Local energies of the spin-(½, 1) Heisenberg chain with a field along z

Each cell n ∈ ℤ has spins aₙ and bₙ of lengths ½ and 1 (ħ = 1), and

H = Σₙ [aₙ·bₙ + bₙ·aₙ₊₁ − 0.5 (aᶻₙ + bᶻₙ)].

Bound the ground-state energy per cell, e, by Barta's inequality with Jastrow functions.

Bounds are rounded outwards (lower ones down, upper ones and ⟨H⟩ up). Gaps come from the printed bounds.

Turning every aₙ by π about z leaves no positive off-diagonal element. The ground state is then nonnegative, so for any ψ > 0, e is an average of the local energy Hψ/ψ per cell over configurations, and at least its minimum. For spins of length s and z component m, put ψ = φ Π √binomial(2s, s + m). A step from m to m ± 1 then contributes s ∓ m in place of a square root. A pattern lists the sites in the order a₁, b₁, a₂, … and repeats. In patterns, +, 0 and − are m = 1, 0 and −1.

For φ = 1 the local energy is 0.25 on ↑+, −1.25 on ↑0, −2.75 on ↑−, −3.25 on ↓+ and −2 on ↑0↑−, and a search of all patterns finds nothing lower than −3.25.

For φ = Πₙ u^((bᶻₙ)²), lowering aᶻₙ and raising bᶻₙ multiplies φ by u^(2bᶻₙ + 1); lowering bᶻₙ and raising aᶻₙ₊₁, by u^(−2bᶻₙ + 1) (with the values before the move).

pattern | local energy | at u = 2
↑+ | 0.25 | 0.2500
↑0 | −0.25 − u | −2.2500
↑− | −0.75 − 2u⁻¹ | −1.7500
↓+ | −1.25 − 2u⁻¹ | −2.2500
↑0↑− | −0.5 − u⁻¹ − 0.5u | −2.0000

Each piece of the local energy depends on at most two consecutive spins, so a configuration is a path through overlapping words, and the lowest is a cycle. The table shows a few, including the lowest from a search of them all, the pattern ↑0, so e ≥ −2.25.

For φ = Πₙ u^(bᶻₙ) v^(2 (aᶻₙbᶻₙ + bᶻₙaᶻₙ₊₁)), lowering aᶻₙ and raising bᶻₙ multiplies φ by u v^(−2bᶻₙ₋₁ − 2bᶻₙ + 2aᶻₙ₊₁ − 1); lowering bᶻₙ and raising aᶻₙ₊₁, by u⁻¹ v^(−2aᶻₙ + 2bᶻₙ + 2bᶻₙ₊₁ − 1).

pattern | local energy | at u = 4/3, v = 7/9
↑+ | 0.25 | 0.2500
↑0 | −0.25 − u | −1.5833
↑− | −0.75 − 2uv⁴ | −1.7259
↓+ | −1.25 − 2u⁻¹v⁴ | −1.79893
↑+↓0 | −0.25 − 0.75u⁻¹ − 0.25uv⁻⁴ | −1.7234

With words of four spins, the search finds no cycle below the pattern ↓+, so e ≥ −1.7990.

A matrix-product state of bond dimension 32 gives e ≤ −1.7040. Each row below optimizes one factor for every product of z components of its type, but for the conserved total, whose factor affects only ⟨H⟩ and is tuned for that. Distances count places in the order above. The factors printed above were simplified, so a row of the same type can do better. A gap is the distance to −1.7040 as a fraction of |e| ≈ 1.7040.

products | factors | e ≥ | gap | some lowest patterns | ⟨H⟩ in ψ | time without ⟨H⟩
one site | 2 | −2.25 | 32% | ↑0, ↑−, ↓+ | −1.008 | 0.01 s
pairs, distance ≤ 1 | 4 | −1.775 | 4.2% | ↓+, ↑+↓0, ↑0↓+ | −1.472 | 0.02 s
pairs, distance ≤ 2 | 6 | −1.754 | 2.9% | ↓+, ↑+↓0, ↑0↓+ | −1.486 | 0.04 s
pairs, distance ≤ 3 | 8 | −1.743 | 2.3% | ↓+, ↑+↑0↓0, ↑0↑0↓0 | −1.497 | 0.07 s
pairs, distance ≤ 4 | 10 | −1.741 | 2.2% | ↓+, ↑0↑0↓0, ↑+↓+↑0↓0 | −1.501 | 0.3 s
degree ≤ 4, distance ≤ 1 | 6 | −1.775 | 4.2% | ↑−, ↓+, ↑+↓0 | −1.460 | 0.02 s
degree ≤ 4, distance ≤ 2 | 16 | −1.751 | 2.8% | ↑0, ↓+, ↑+↓0 | −1.541 | 0.1 s

So local energies and that state give −1.741 ≤ e ≤ −1.7040. The lower bound comes from the optimized factors of the row “pairs, distance ≤ 4”, by a separate certificate that is not printed. For comparison, locally translation-invariant density matrices on seven spins give e ≥ −1.7061 (1 s), a gap of 0.0021, which is 18 times narrower than the 0.0370 of local energies. Altogether, with those density matrices, −1.7061 ≤ e ≤ −1.7040.